Cutting a seven-site cluster with 11 bonds into fragments: lower bounds in the Hubbard model

The seven sites have one orbital each, and the 11 bonds are 1–2–3–4–5, 6–7, 1–4, 1–5, 1–6, 2–6, 3–6 and 4–6. The Hamiltonian is H = −t Σ hᵢⱼ + U Σ nᵢ↑nᵢ↓, where hᵢⱼ = Σσ (c†ᵢσ cⱼσ + h.c.) hops along a bond. Here t = −1 and U = 12, so energies are in units of |t|.

We bound E₀, the lowest energy of this finite lattice model with five electrons, using interacting pieces of at most six sites.

Bounds are rounded outwards (lower ones down, upper ones up, after a tiny safety margin that can shift even round values), unless marked “about”. Gaps and percentages come from the printed numbers.

From above, the best determinant found gives −4.566 and a Lanczos vector of spin 1/2 over 735 determinants gives E₀ ≤ −5.328, with a hopping energy of −5.98. For a lower bound, put xᵢ = nᵢ − 1 and qᵢ = xᵢ²/2. Since Σxᵢ = −2, the on-site terms equal 12Σqᵢ − 12, and any multiple μ(Σxᵢ + 2) can be subtracted. If H is cut into pieces, E₀ is at least the sum of their lowest eigenvalues, each taken over all electron numbers N and spins S (Anderson's bound).

Start with the bonds. Each term is shared equally among those of the 11 pieces that contain it. Here μ = −6. Like pieces share a row.

piece | how many | N, S | energy ≥
h₁₂ + 3q₁ + 4q₂ + (3/2)x₁ + 2x₂ | 2 | 1, 1/2 | −1.001
h₁₄ + 3(q₁ + q₄) + (3/2)(x₁ + x₄) | 1 | 1, 1/2 or 2, 0 | −1.001
h₁₅ + 3q₁ + 6q₅ + (3/2)x₁ + 3x₅ | 2 | 1, 1/2 | −1.001
h₁₆ + 3q₁ + 2.4q₆ + 1.5x₁ + 1.2x₆ | 2 | 2, 0 | −1.069
h₂₃ + 4(q₂ + q₃) + 2(x₂ + x₃) | 1 | 1, 1/2 | −1.001
h₂₆ + 4q₂ + 2.4q₆ + 2x₂ + 1.2x₆ | 2 | 1, 1/2 | −1.001
h₆₇ + 2.4q₆ + 12q₇ + 1.2x₆ + 6x₇ | 1 | 1, 1/2 | −1.001

So E₀ ≥ −2×1.001 − 1.001 − 2×1.001 − 2×1.069 − 1.001 − 2×1.001 − 1.001 = −11.147. The pieces' ground states disagree: ⟨q₁⟩ is 0.112 in {1, 6} but 0.250 in {1, 5} (the symmetry-averaged trial state has 0.182). Moving a little of a term to the piece where it contributes the higher energy raises the sum.

The next table tunes the shares, then adds a free-electron piece that spans the whole graph (its minimum is −Σ|one-electron levels|), and then lets overlapping pieces trade terms Sᵢ·Sⱼ, xᵢxⱼ and longer hops that cancel in the sum. Each entry has its own tuned μ. A piece that lies inside a larger one is dropped.

pieces | how many | sites in each | equal | tuned | free piece | trades | gap/hopping energy | seconds
bonds | 11 | 2 | −11.043 | −10.677 | −7.710 | −7.710 | 40% | 1.0
stars (a site and its neighbours) | 3 | 5–6 | −6.010 | −5.534 | −5.534 | −5.488 | 2.7% | 7.2
connected triples | 19 | 3 | −8.934 | −7.131 | −7.126 | −6.509 | 20% | 3.4
connected sets of four | 22 | 4 | −7.430 | −6.294 | −6.294 | −5.854 | 8.8% | 8.3

For the stars, the three steps remove 70%, 0% and 7% of the equal shares' gap. Without the free piece, the tuned bonds do worse than simply dropping U, which gives about −8.69.

Here is a whole certificate on the stars, with the shares from the column “trades” rounded. Here μ = −5.16, which leaves a constant of −1.68. One piece is left with no terms. Copies are images under the symmetry (1↔4, 2↔3). A piece's slack is its mean in the symmetry-averaged trial state less its bound.

piece | copies | N, S | energy ≥ | slack
0.66(h₁₂ + h₃₄) + 0.08(h₁₃ + h₂₄) + 0.38h₁₄ + 0.6(h₁₆ + h₄₆) + h₂₃ + h₆₇ + 0.83(h₂₆ + h₃₆) + 4.5(q₁ + q₄) + 9.38(q₂ + q₃) + 11.5q₆ + 12q₇ + 2.06(x₁ + x₄) + 4.07(x₂ + x₃) + 5.16(x₆ + x₇) + 0.15(x₁x₂ + x₃x₄) + 0.28(x₁x₃ + x₂x₄) + 0.52x₁x₄ + 0.3(x₁x₆ + x₄x₆) + 0.17(x₂x₆ + x₃x₆) + 0.01(S₁·S₂ + S₃·S₄) + 0.03(S₁·S₃ + S₂·S₄ + S₂·S₆ + S₃·S₆) + 0.06S₁·S₄ + 0.14(S₁·S₆ + S₄·S₆) | 1 | 5, 1/2 | −2.219 | 0.064
0.34h₁₂ + 0.31h₁₄ + 0.52h₁₅ + 0.27h₁₆ − 0.08h₂₄ + 0.17h₂₆ + 0.48h₄₅ + 0.13h₄₆ + 4.86q₁ + 2.62q₂ + 2.64q₄ + 6q₅ + 0.25q₆ + 2.15x₁ + 1.09x₂ + 0.95x₄ + 2.58x₅ − 0.15x₁x₂ − 0.26x₁x₄ + 0.32x₁x₅ − 0.14x₁x₆ − 0.28x₂x₄ − 0.17x₂x₆ − 0.32x₄x₅ − 0.16x₄x₆ − 0.01(S₁·S₂ + S₁·S₆) − 0.03(S₁·S₄ + S₂·S₄ + S₂·S₆) − 0.05S₁·S₅ + 0.05S₄·S₅ − 0.13S₄·S₆ | 2 | 3, 3/2 | −0.798 | 0.051

So E₀ ≥ −1.68 − 2.219 − 2×0.798 = −5.495. The slacks of all copies add up to 0.166, which is this certificate's gap up to rounding, and 61% of that lies in the piece on {1, 2, 4, 5, 6} and its image. The best entry in the table of all the cuts gives −5.488 ≤ E₀ ≤ −5.328.